Frustrating spins 1/2 on a 7-site fragment of the face-centred cubic lattice

All 7 sites have spin s = 1/2. H = Σ J Sᵢ·Sⱼ over 12 bonds:
J = 1 on 1–2, 1–4, 2–5, 4–5
J = −1 on 2–4, 2–6, 3–6, 4–6, 6–7
J = x on 1–5, 2–3, 4–7
As x rises from 0, bound the first point x* at which the ground state's total spin changes.

Bounds are rounded outwards (lower ones down, upper ones up), and the intercepts and slopes of the states' lines are rounded up. Percentages come from the printed bounds.

Write H = A + xB. For x ≤ 0, Lieb–Mattis applies to the sublattices {1,5} and {2,3,4,6,7}, of spins 2×1/2 = 1 and 5×1/2 = 5/2, so S = 3/2. Let E be the lowest energy with S = 3/2, and F that of the other 3 sectors. Certified diagonalization (<0.1 s) gives, at x = 0:
S | multiplets | energy ≥ | slope ⟨B⟩ ≤
1/2 | 14 | −2.531 | 0.251
3/2 | 14 | −2.990 | 0.527
5/2 | 6 | −2.086 | 0.572
7/2 | 1 | −0.251 | 0.751

Split B into solvable pieces:
  S₁·S₅ ≥ −(1/2)×(1/2 + 1) = −0.75
  S₂·S₃ ≥ −(1/2)×(1/2 + 1) = −0.75; likewise S₄·S₇
So B ≥ −0.75 − 2×0.75 = −2.25. By Weyl, F ≥ −2.531 − 2.25x while E's state at x = 0 gives E ≤ −2.989 + 0.527x, so x* ≥ 0.458/2.777 ≥ 0.164.

E and F are concave, so they lie above their chords and below their states' lines ⟨A⟩ + x⟨B⟩. The spin holds while one of E's lines is under F's chords, and has changed once one of F's lines is under E's chords. A coarse scan first finds the spin changed at x = 1.5, so start there.
x = 1.5: E ≥ −2.94 with line −2.07 − 0.579x, and F ≥ −3.428 (S = 1/2) with line −0.096 − 2.22x.
  −2.989 + 0.527x minus F's chord is −0.458 at 0 and 1.2295 at 1.5, so x* ≥ 1.5×0.458/1.6875 ≥ 0.40.
  −0.096 − 2.22x minus E's chord is 2.894 at 0 and −0.486 at 1.5, so x* ≤ 1.5×2.894/3.38 ≤ 1.29.
x = 1: E ≥ −2.745 with line −2.573 − 0.17x, and F ≥ −2.375 (S = 1/2) with line −1.812 − 0.561x.
  [0, 1] is safe: at worst, where two of E's lines meet at 0.416/0.697, −2.674 < −2.438.
  −2.573 − 0.17x minus F's chord is −0.368 at 1 and 0.6 at 1.5, so x* ≥ 1 + 0.5×0.368/0.968 ≥ 1.190.
  −0.096 − 2.22x minus E's chord is 0.429 at 1 and −0.486 at 1.5, so x* ≤ 1 + 0.5×0.429/0.915 ≤ 1.235.
x = 1.25: E ≥ −2.816 with line −2.318 − 0.398x, and F ≥ −2.874 (S = 1/2) with line −0.11 − 2.21x.
  −2.318 − 0.398x minus F's chord is −0.341 at 1 and 0.0585 at 1.25, so x* ≥ 1 + 0.25×0.341/0.3995 ≥ 1.2133.
  −0.11 − 2.21x minus E's chord is 0.425 at 1 and −0.0565 at 1.25, so x* ≤ 1 + 0.25×0.425/0.4815 ≤ 1.2207.
x = 1.215: E ≥ −2.8026 with line −2.3544 − 0.3688x, and F ≥ −2.7965 (S = 1/2) with line −0.1124 − 2.2089x.
  [1, 1.215] is safe: at worst, at 1.215, −2.802 < −2.797.
  −2.3544 − 0.3688x minus F's chord is −0.005992 at 1.215 and 0.0586 at 1.25, so x* ≥ 1.215 + 0.035×0.005992/0.064592 ≥ 1.2182.
  −0.1124 − 2.2089x minus E's chord is 0.0063865 at 1.215 and −0.057525 at 1.25, so x* ≤ 1.215 + 0.035×0.0063865/0.0639115 ≤ 1.2185.

So 1.2182 ≤ x* ≤ 1.2185. The width is 0.025% of the lower end, and Weyl's bound reached 13% of that end. To first order in x, S = 1/2 would cross at (−2.531 + 2.99)/(0.527 − 0.251) ≈ 1.66. Classical spins start to cant near 0.500. Further diagonalization finds a ground state with S = 1/2 at x = 1.23, 1.5, 2, 3, 5 and 10.